Lowest energy at 10 flux quanta per cell in a hexagonal lattice with plane group p31m

A spinless charge in the infinite plane has H = (−i∇ − A)² + V, with

V = 0.05 C₁ + 0.1 C₂ − 0.05 C₃
C₁ = cos(2x − y) + cos(x − 2y) + cos(x + y)
C₂ = sin(2x − y) − sin(x − 2y) − sin(x + y)
C₃ = sin(3x − 2y) + sin(3x − y) − sin(2x − 3y) − sin(2x + y) − sin(x − 3y) − sin(x + 2y)

The coordinates are the phases bᵢ·r of the cell's reciprocal basis, so ∇² = ∂x² + ∂x∂y + ∂y², with energies in units of ħ²b₁²/2m. Reciprocal vectors G = (h, j) have integer entries, and |G|² = h² + hj + j². Lengths are in units of 1/b₁. The field B = curl A is uniform, and B times the cell's area is 2π × 10. Bound the bottom E₀ of the spectrum.

Bounds are rounded outwards (lower ones down, upper ones up) unless marked ≈, and the factors exp(−X/2) and √(1 − exp(−X)) below are rounded up. Percentages come from the printed numbers.

The cell's area is 4π²/√0.75, so B ≈ 1.3783222, and without V the Landau levels are (2n + 1)B. Term by term V ≥ −(0.05×3 + 0.1×3 + 0.05×6) = −0.75, and subdividing the cell proves V ≥ v = −0.417. Hence E₀ ≥ B + v ≥ 0.961. By the diamagnetic inequality, E₀ is also at least its value with no field, which plane waves put above −0.008. To mix the two, let K = (−i∇ − A)² ≥ B and write H = 0.9K + (0.1K + V). The bracket is at least the bottom of −0.1∇² + V, which plane waves put above −0.092. So E₀ ≥ 0.9B − 0.092 ≥ 1.148, better than either.

Let P project on the lowest Landau level. It turns a wave exp(iG·r) into exp(−X/2) times a unitary, with X = |G|²/2B. These are the waves of V and V²:

wave | G² | sum of coefficients' sizes ≤ | X | exp(−X/2) ≤
C₁ | 3 | 3 | 1.088 | 0.581
C₂ | 3 | 3 | 1.088 | 0.581
C₃ | 7 | 6 | 2.54 | 0.281
C₄ = cos x + cos y + cos(x − y) | 1 | 3 | 0.363 | 0.835
C₅ = cos 2x + cos 2y + cos(2x − 2y) | 4 | 3 | 1.45 | 0.485
C₆ = cos(3x − 2y) + cos(3x − y) + cos(2x − 3y) + cos(2x + y) + cos(x − 3y) + cos(x + 2y) | 7 | 6 | 2.54 | 0.281
C₇ = cos 3x + cos 3y + cos(3x − 3y) | 9 | 3 | 3.26 | 0.196
C₈ = cos(4x − 2y) + cos(2x − 4y) + cos(2x + 2y) | 12 | 3 | 4.35 | 0.114
C₉ = sin(4x − 2y) − sin(2x − 4y) − sin(2x + 2y) | 12 | 3 | 4.35 | 0.114
C₁₀ = cos(4x − 3y) + cos(4x − y) + cos(3x − 4y) + cos(3x + y) + cos(x − 4y) + cos(x + 3y) | 13 | 6 | 4.72 | 0.095
C₁₁ = sin(4x − 3y) + sin(4x − y) − sin(3x − 4y) − sin(3x + y) − sin(x − 4y) − sin(x + 3y) | 13 | 6 | 4.72 | 0.095
C₁₂ = cos 4x + cos 4y + cos(4x − 4y) | 16 | 3 | 5.804 | 0.055
C₁₃ = cos(5x − 3y) + cos(5x − 2y) + cos(3x − 5y) + cos(3x + 2y) + cos(2x − 5y) + cos(2x + 3y) | 19 | 6 | 6.89 | 0.032
C₁₄ = sin(5x − 3y) + sin(5x − 2y) − sin(3x − 5y) − sin(3x + 2y) − sin(2x − 5y) − sin(2x + 3y) | 19 | 6 | 6.89 | 0.032
C₁₅ = cos(5x − 4y) + cos(5x − y) + cos(4x − 5y) + cos(4x + y) + cos(x − 5y) + cos(x + 4y) | 21 | 6 | 7.62 | 0.023
C₁₆ = cos 5x + cos 5y + cos(5x − 5y) | 25 | 3 | 9.07 | 0.011
C₁₇ = cos(6x − 3y) + cos(3x − 6y) + cos(3x + 3y) | 27 | 3 | 9.79 | 0.008
C₁₈ = cos(6x − 4y) + cos(6x − 2y) + cos(4x − 6y) + cos(4x + 2y) + cos(2x − 6y) + cos(2x + 4y) | 28 | 6 | 10.2 | 0.007

So ‖PVP‖ ≤ 0.15×0.581 + 0.3×0.581 + 0.3×0.281 = 0.34575. Each wave leaks out of the level with amplitude √(1 − exp(−X)), so the squared coupling to higher levels is at most (0.15×0.815 + 0.3×0.815 + 0.3×0.96)² ≤ 0.429. It's also at most ‖PV²P‖, and
V² = 0.02625 − 0.01 C₁ − 0.01 C₂ + 0.0025 C₃ − 0.0075 C₄ + 0.01 C₅ + 0.0025 C₆ + 0.0125 C₇ − 0.00625 C₈ + 0.005 C₉ − 0.005 C₁₀ − 0.0025 C₁₁ − 0.0075 C₁₂ + 0.005 C₁₃ − 0.0025 C₁₄ + 0.0025 C₁₅ + 0.0025 C₁₆ − 0.0025 C₁₇ − 0.00125 C₁₈
makes that at most 0.02625 + 0.03×0.581 + 0.03×0.581 + 0.015×0.281 + 0.0225×0.835 + 0.03×0.485 + 0.015×0.281 + 0.0375×0.196 + 0.01875×0.114 + 0.015×0.114 + 0.03×0.095 + 0.015×0.095 + 0.0225×0.055 + 0.03×0.032 + 0.015×0.032 + 0.015×0.023 + 0.0075×0.011 + 0.0075×0.008 + 0.0075×0.007 ≤ 0.122. The two blocks of H are at least B − 0.34575 ≥ 1.0325 and 3B + v ≥ 3.7179. The 2×2 matrix with that diagonal and squared coupling 0.122 gives E₀ ≥ 0.987, which is no improvement. From above, the level's Gaussian state damps each wave by exp(−X). Centred at (0, 2/3)π, where C₁ ≈ −1.50, C₂ ≈ −2.60 and C₃ ≈ 0, it gives E₀ ≤ 1.266.

The unitaries for (1, 0) and (0, 1) commute up to exp(±2πi × 1/10), so they reduce to 10×10 clock and shift matrices, times phases exp(iθ₁) and exp(iθ₂). Now let P keep N levels. At each θ, Ritz's method gives an upper bound. Any E < (2N + 1)B + v is a lower one if no eigenvalue falls below it on subtracting [PV²P − (PVP)²]/[(2N + 1)B + v − E] (Schur). The best state's energy is stationary in θ, so a grid of half-spacing δ misses it by at most ½Σ|V(G)|(|h| + |j|)²δ² ≈ 3.73δ², an allowance that the lower bounds include.

N | (2N + 1)B + v | E₀ ≥ | E₀ ≤ | width/(B − E₀) | allowance for θ | time
1 | 3.72 | 1.242 | 1.255 | 9.9% | 0.00013 | 0.4 s
2 | 6.47 | 1.2467 | 1.2500 | 2.5% | 1.4×10⁻⁵ | 1.0 s
4 | 11.99 | 1.24713 | 1.24732 | 0.14% | 1.4×10⁻⁵ | 2.3 s
8 | 23.01 | 1.247165 | 1.247182 | 0.013% | 1.4×10⁻⁵ | 8.3 s

So 1.247165 ≤ E₀ ≤ 1.247182, and the lattice lowers the energy by between 0.131140 and 0.131158. The lowest level's upper bound alone finds 94% of the proved 0.131140. At other fields:

flux quanta | B | E₀ | B − E₀
0 | 0 | [−0.008, −0.007] | [0.007, 0.008]
5 | 0.6892 | [0.619, 0.621] | [0.068, 0.071]
10 | 1.3783222 | [1.247165, 1.247182] | [0.131140, 0.131158]
20 | 2.7566 | [2.540, 2.541] | [0.215, 0.217]